A two-dimensional donor in a disc with a magnetic field and a flux line: Temple and Lehmann bounds

In effective atomic units, H = ½(−i∇ + A)² − 2/r acts in the 2D continuum region r < 1, with ψ = 0 at r = 1. The vector potential A_φ = 4r + 0.5/r describes a uniform field B = 8 and a line of 0.5 flux quanta at the centre. States go as e^(imφ). The wave function is regular at r = 0. Enclose E, the lowest level with m = 1. Levels are counted within that sector.

Bounds, including intermediate ones, are rounded outwards (lower ones down, upper ones up). Gaps and percentages come from the printed numbers.

If E < ρ ≤ E₂, the second level, then (H − E)(H − ρ) ≥ 0. That gives Temple's E ≥ ⟨H⟩ − variance/(ρ − ⟨H⟩) whenever ⟨H⟩ < ρ. Here ½(m/r + A_φ)² = 1.125/r² + 6 + 8r², so the kinetic energy has angular momentum 3/2. The terms 6 + 8r² are at least 6. Removing the wall at r = 1 lowers every level, to the Coulomb level n = 3/2 + 3/2 = 3, so E₂ ≥ −2²/(2·3²) + 6 ≥ 5.777. A share 0.13 of the kinetic energy holds −2/r above its level n = 2, −0.5/0.13. The other 0.87 sees the empty cavity, whose second level exceeds 29.83, so E₂ ≥ 0.87·29.83 − 0.5/0.13 + 6 ≥ 28.10. The tangent 2/r ≤ (11/32)/r² + 32/11 turns the empty cavity's Bessel order 3/2 into 5/4. That function's second positive zero exceeds 7.372, so E₂ ≥ 7.372²/2 − 32/11 + 6 ≥ 30.26. Rounding down, take ρ = 30.

Put r = x and write the radial function as r^(3/2) f(x). On 0 < x < 1,
  Hf = [−x f″ − 4f′ − (4 − 12x − 16x³)f]/(2x).
The measure is x⁴ dx, and f needs f(1) = 0. The first three basis functions are
  f₁ = 1 − x,  Hf₁ = 8 − 6x + 8x² − 8x³
  f₂ = x − x²,  Hf₂ = −2/x + 3 + 8x − 6x² + 8x³ − 8x⁴
  f₃ = x² − x³,  Hf₃ = −5 + 7x + 8x² − 6x³ + 8x⁴ − 8x⁵
i, j | ⟨fᵢ, fⱼ⟩ | ⟨fᵢ, Hfⱼ⟩ | ⟨Hfᵢ, Hfⱼ⟩
1, 1 | 1/105 | 7/45 | 2096/693
1, 2 | 1/168 | 19/180 | 2483/990
2, 2 | 1/252 | 223/2772 | 22096/9009
1, 3 | 1/252 | 1049/13860 | 32489/15015
2, 3 | 1/360 | 1733/27720 | 30047/12870
3, 3 | 1/495 | 4649/90090 | 214933/90090

Alone, f₁ has ⟨H⟩ = 49/3 ≈ 16.33 and variance 50.80. Subtracting 50.80/13.67 ≈ 3.72 gives E ≥ 12.61.
The 2×2 secular equation 165ε² − 8860ε + 95844 = 0 has roots 15.018 and 38.680 (rounded up), so E ≤ 15.018. Lehmann's vector, which maximizes the Temple bound, is near
  f = 7f₁ − 5f₂ = 7 − 12x + 5x²,
  Hf = 10/x + 41 − 82x + 86x² − 96x³ + 40x⁴,
with ⟨H⟩ = 31109/2068 ≈ 15.0430 and variance 1.2632. Subtracting 1.2632/14.957 ≈ 0.0845 gives E ≥ 14.9585.
The 3×3 secular equation ε³ − 126.5944ε² + 4324.664ε − 39781.39 ≈ 0 has roots 15.017, 34.266 and 77.313 (rounded up), so E ≤ 15.017. Lehmann's vector is near
  f = 510f₁ − 359f₂ + f₃ = 510 − 869x + 360x² − x³,
  Hf = 718/x + 2998 − 5925x + 6242x² − 6958x³ + 2880x⁴ − 8x⁵,
with ⟨H⟩ ≈ 15.0534 and variance 1.3943. Subtracting 1.3943/14.947 ≈ 0.0933 gives E ≥ 14.9601.

More polynomials close the gap, which is given relative to Δ = E₂ − E ≈ 18.9:
functions | Ritz upper | Temple with Ritz's vector | Lehmann lower | gap/Δ | seconds
1 | 16.4 | 12.6 | 12.6 | 0.20 | 0.002
2 | 15.018 | 14.880 | 14.960 | 0.0031 | 0.002
3 | 15.017 | 14.909 | 14.960 | 0.0030 | 0.002
4 | 15.0064 | 15.0013 | 15.0045 | 1.0e-4 | 0.003
6 | 15.006197 | 15.006149 | 15.006176 | 1.1e-6 | 0.008
8 | 15.006195868 | 15.006195747 | 15.006195818 | 2.6e-9 | 0.01

The lower bound that each floor gives, with three functions (the last is min Hψ/ψ for a polynomial with one node):
floor | ρ | Lehmann
free atom | 5.777 | no bound
shared kinetic energy | 28.1 | 14.9478
inverse-square tangent | 30.26 | 14.9617
local energy | 33.8 | 14.9888
At ρ = 30, raising the lower bound from 14.960 to 15.006195818 closes 81% of the 3-function gap.

Local-energy bounds on the lowest level at five values of m:
m | lower | upper
1 | 15.006 | 15.007
0 | 3.125 | 3.126
−1 | −0.875 | −0.874
−2 | 3.006 | 3.007
−3 | 6.641 | 6.642
So E lies above the lowest levels of m = 0, −1, −2 and −3.